A moment hierarchy for Mn₁₈ as a tube of 6 stacked triangles

All 18 sites are Mn³⁺ (s = 2). H = Σ J Sᵢ·Sⱼ over 33 bonds (model values, cm⁻¹):
J = 20 on 1–2, 1–3, 2–3, 4–5, 4–6, 5–6, 7–8, 7–9, 8–9, 10–11, 10–12, 11–12, 13–14, 13–15, 14–15, 16–17, 16–18, 17–18
J = −4 on 1–4, 2–5, 3–6, 4–7, 5–8, 6–9, 7–10, 8–11, 9–12, 10–13, 11–14, 12–15, 13–16, 14–17, 15–18
It has 3.8×10¹² states and 12 site symmetries. Enclose its ground-state energy E₀.

Bounds are rounded outwards (lower ones down, upper ones up). Gaps and percentages come from the printed bounds.

Luttinger–Tisza. As a matrix, J + diag(μ) ⪰ 0 for μ = 24 on {1,2,3,16,17,18} and 28 on {4…15}. Then H + ½Σ μSᵢ² is a sum of squares, and E₀ ≥ −½Σ μ s(s+1) = −½(6×24×6 + 12×28×6) ≥ −1440.0. With s² instead, unentangled states have ⟨H⟩ ≥ −960.0.

Or split H into solvable pieces and their symmetry images, and add up the minima. S(A) sums the spins on the sites A:
  10 S(1,2,3)² ≥ 0; likewise S(16,17,18)²
  10 S(4,5,6)² ≥ 0; likewise S(13,14,15)²
  10 S(7,8,9)² ≥ 0; likewise S(10,11,12)²
  −4 S₁·S₄ ≥ −4×2×2 = −16; likewise S₂·S₅, S₃·S₆, S₁₃·S₁₆, S₁₄·S₁₇ and S₁₅·S₁₈
  −4 S₄·S₇ ≥ −4×2×2 = −16; likewise S₅·S₈, S₆·S₉, S₁₀·S₁₃, S₁₁·S₁₄ and S₁₂·S₁₅
  −4 S₇·S₁₀ ≥ −4×2×2 = −16; likewise S₈·S₁₁ and S₉·S₁₂
Subtract the squares' s(s+1) terms, 180×6 = 1080. So E₀ ≥ −6×16 − 6×16 − 3×16 − 1080 = −1320. Luttinger–Tisza's optimum would make −4 S₁·S₄ ≈ −24.0, below its minimum.

Matrix-product states of spin 0 keeping 10, 30, 100 and 300 multiplets (23 s) certify E₀ ≤ −1177.9, −1179.6, −1179.7 and −1179.6. From below, minimize ⟨H⟩ over moments that obey ⟨O†O⟩ ≥ 0 for O in a growing span of operators, and two commutator conditions that any ground state meets. Quadratics are Sᵢ·Sⱼ, Sᵢ×Sⱼ and the symmetric traceless tensors SᵢᵃSⱼᵇ (also with i = j). Gaps are relative to the best trial energy, −1179.7:
  the identity and the 18 spins, which is Luttinger–Tisza with the best μ (21 moments, <0.1 s): E₀ ≥ −1440.0, gap 22%
  + quadratics on the 33 bonds (251 moments, 0.2 s): E₀ ≥ −1212.9, gap 2.8%
  + quadratics on 75 pairs within distance 2 (672 moments, 0.8 s): E₀ ≥ −1209.4, gap 2.5%
  + quadratics on all 153 pairs (1116 moments, 4 s): E₀ ≥ −1208.8, gap 2.5%
  + ⟨[H, Sᵢ·Sⱼ×Sₖ]⟩ = 0 (1116 moments, 3 s): E₀ ≥ −1208.7, gap 2.5%
  + ⟨[O†, [H, O]]⟩ ≥ 0 (1116 moments, 9 s): E₀ ≥ −1203.1, gap 2.0%
  + Sᵢ(Sⱼ·Sₖ) and Sᵢ·Sⱼ×Sₖ on connected sites (4837 moments, 56 s): E₀ ≥ −1186.4, gap 0.57%
So −65.92 ≤ E₀/18 ≤ −65.53. Entanglement gains at least −960 + 1179.7 = 219.7 cm⁻¹, and the enclosure's width, 6.7, is 3.0% of that.

The quadratics gain 231.2 in reaching −1208.8. That bound falls to −1237.9 (13% of the gain lost) without Sᵢ·Sⱼ, falls to −1377.1 (73% of the gain lost) without Sᵢ×Sⱼ and barely changes without the tensors.

Uncertified mean ⟨Sᵢ·Sⱼ⟩ in the last relaxation (trial state in brackets), for 81 of the 153 pairs:
  distance 1: −2.86 (−2.85) on 6 pairs like 1–2, 2.91 (2.89) on 6 pairs like 1–4, −2.78 (−2.76) on 6 pairs like 4–5, 3.01 (2.99) on 6 pairs like 4–7, −2.77 (−2.75) on 6 pairs like 7–8, 3.02 (3.01) on 3 pairs like 7–10
  distance 2: −1.55 (−1.55) on 12 pairs like 1–5
  distance 3: −1.16 (−1.13) on 12 pairs like 1–8
  distance 4: −0.94 (−0.90) on 12 pairs like 1–11
  distance 5: −0.77 (−0.74) on 12 pairs like 1–14
The pieces' gap of 12% arises as the trial state's unrounded correlations give 10 S(1,2,3)² ≈ 9.0 against 0, 10 S(4,5,6)² ≈ 15 against 0, 10 S(7,8,9)² ≈ 15 against 0, −4 S₁·S₄ ≈ −11.6 against −16, −4 S₄·S₇ ≈ −12.0 against −16 and −4 S₇·S₁₀ ≈ −12.1 against −16.

With ⟨H⟩ at most the trial energy, quadratics and commutators certify that in any ground state ⟨Sᵢ·Sⱼ⟩, averaged over the 3 pairs like 7–10, is in [0.61, 3.7], out of [−6, 4]. Likewise S(S+1) ≤ 14.5, so the total spin is at most 3.